Ground-state bootstrap of a soft mode with two components

On the whole of ℝ², with ħ = 1, H = ½(p_x² + p_y²) + V and
  V = 2(x² + y²) + 0.1(x² + y²)² − 2xy.
Bound the ground energy E₀ on both sides.

Bounds, including derived ones, are rounded outwards (lower ones down, upper ones up). Widths and growth factors come from the printed numbers, and keep two significant digits.

Expanded, V = 0.1x⁴ + 0.2x²y² + 0.1y⁴ + 2x² − 2xy + 2y². The ground state is invariant under (x, y) → (−x, −y) and (x, y) → (y, x). The partial derivatives of V are
  V_x = 0.4x³ + 0.4xy² + 4x − 2y
  V_y = 0.4x²y + 0.4y³ − 2x + 4y
Stationarity, ⟨[H, O]⟩ = 0, gives
  O = xp_x: ⟨p_x²⟩ = 0.4⟨x⁴⟩ + 0.4⟨x²y²⟩ + 4⟨x²⟩ − 2⟨xy⟩
So E₀ = ⟨ε⟩, with ε = 0.3x⁴ + 0.6x²y² + 0.3y⁴ + 4x² − 4xy + 4y².

Every state has ⟨O†O⟩ ≥ 0, and the ground state also has ⟨O†[H, O]⟩ ≥ 0, as O cannot lower its energy. For O = ∂_x + W, with a polynomial W, these are ⟨P⟩ ≥ 0 and ⟨N⟩ ≥ 0, where
  P = xV_x + W² − W_x, N = ½V_xx − 2WV_x + 0.5|∇W|², and likewise in the other variables.

From below:
  O = ∂_x + 2x − 0.5y: P₁ = 0.4x⁴ + 0.4x²y² + 8x² − 4xy + 0.25y² − 2
  O = ∂_y − 0.5x + 2y: P₂ = 0.4x²y² + 0.4y⁴ + 0.25x² − 4xy + 8y² − 2
  ε − 0.5P₁ − 0.5P₂ = 0.1x⁴ + 0.2x²y² + 0.1y⁴ − 0.125x² − 0.125y² + 2
This equals 1.96 + vᵀGv, where the positive pivots of G's Gaussian elimination show that it is a sum of squares:
  v = (x² + y², 1), G = [0.1, −0.0625; −0.0625, 0.04], pivots ≈ 0.10, 9.4×10⁻⁴
Hence E₀ ≥ 1.96.

From above:
  O = ∂_x + 2.1x: N₃ = −1.68x⁴ − 1.68x²y² − 16.2x² + 8.4xy + 0.2y² + 4.205
  O = ∂_y + 2.1y: N₄ = −1.68x²y² − 1.68y⁴ + 0.2x² + 8.4xy − 16.2y² + 4.205
  −ε − 0.24N₃ − 0.24N₄ = 0.1032x⁴ + 0.2064x²y² + 0.1032y⁴ − 0.16x² − 0.032xy − 0.16y² − 2.0184
This equals −2.097 + vᵀGv:
  v = (y², xy, x², 1), G = [0.1032, 0, 0.08, −0.08; 0, 0.0464, 0, −0.016; 0.08, 0, 0.1032, −0.08; −0.08, −0.016, −0.08, 0.0786], pivots ≈ 0.10, 0.046, 0.041, 0.0032
Hence E₀ ≤ 2.097.

Give weight 1 to x and y and weight 2 to each momentum. Both conditions, for all O up to a total weight, and stationarity, for products of two such O, form a semidefinite program in the moments. Its least and greatest ⟨H⟩ bound E₀, and its duals are checked exactly. The width between the bounds is relative to the zero-point energy, E₀ − min V ≈ 1.99.

constraints | free moments | lower | upper | width | seconds
⟨V⟩ with position moments only | 5 | −0.0001 | none | — | 0.03
weight 2, without ⟨O†[H, O]⟩ ≥ 0 | 5 | 1.961 | none | — | 0.03
weight 2 (8 operators) | 5 | 1.961 | 2.025 | 0.032 | 0.06
weight 3 (16 operators) | 10 | 1.990600 | 1.99118 | 2.9×10⁻⁴ | 0.09
weight 4 (30 operators) | 16 | 1.99061749 | 1.99061800 | 2.6×10⁻⁷ | 0.2

Trial states give E₀ ≤ 2.0476 (Hartree product) and E₀ ≤ 1.99061751 (44 oscillator states a variable). The bootstrap's upper bound passes the first at weight 2.

With constraints left out at weight 3, each bound's distance from the opposite end of the best interval, [1.99061749, 1.99061751], grows by the factor in brackets:

restriction | lower | upper
momenta appear in no product | 1.99044 (×10) | 2.025 (×61)
no O above weight 2 mixes variables | 1.98965 (×55) | 1.9923 (×3.0)
⟨O†O⟩ only without momenta | 1.29 (×40000) | 2.025 (×61)
⟨O†[H, O]⟩ ≥ 0 only to weight 2, stationarity kept | 1.961 (×1700) | 2.025 (×61)
⟨O†O⟩ only to weight 2 | 1.961 (×1700) | 2.025 (×61)

The same constraints bound other means. The further columns are uncertified.

mean of | certified at weight 3 | a loose optimum at weight 2, without ⟨O†[H, O]⟩ ≥ 0 | Hartree product state
x² | [0.25849, 0.25884] | 0.27 | 0.24
xy | [0.06029, 0.06063] | 0.068 | 0 within 10⁻⁴
x⁴ | [0.1978, 0.1994] | 0.11 | 0.17
p_x² | [1.02235, 1.02293] | 1.00 | 1.05

The covariance of x and y is in [0.06029, 0.06063], so they are correlated. The variance of x is at least 0.258, so the dipole sum rule makes its polarizability at least 4 × 0.258² ≥ 0.266. The harmonic approximation min V + ½Σω, with min V ≈ 0 and ω ≈ 1.414, 2.449, gives 1.9315, which is provably too low.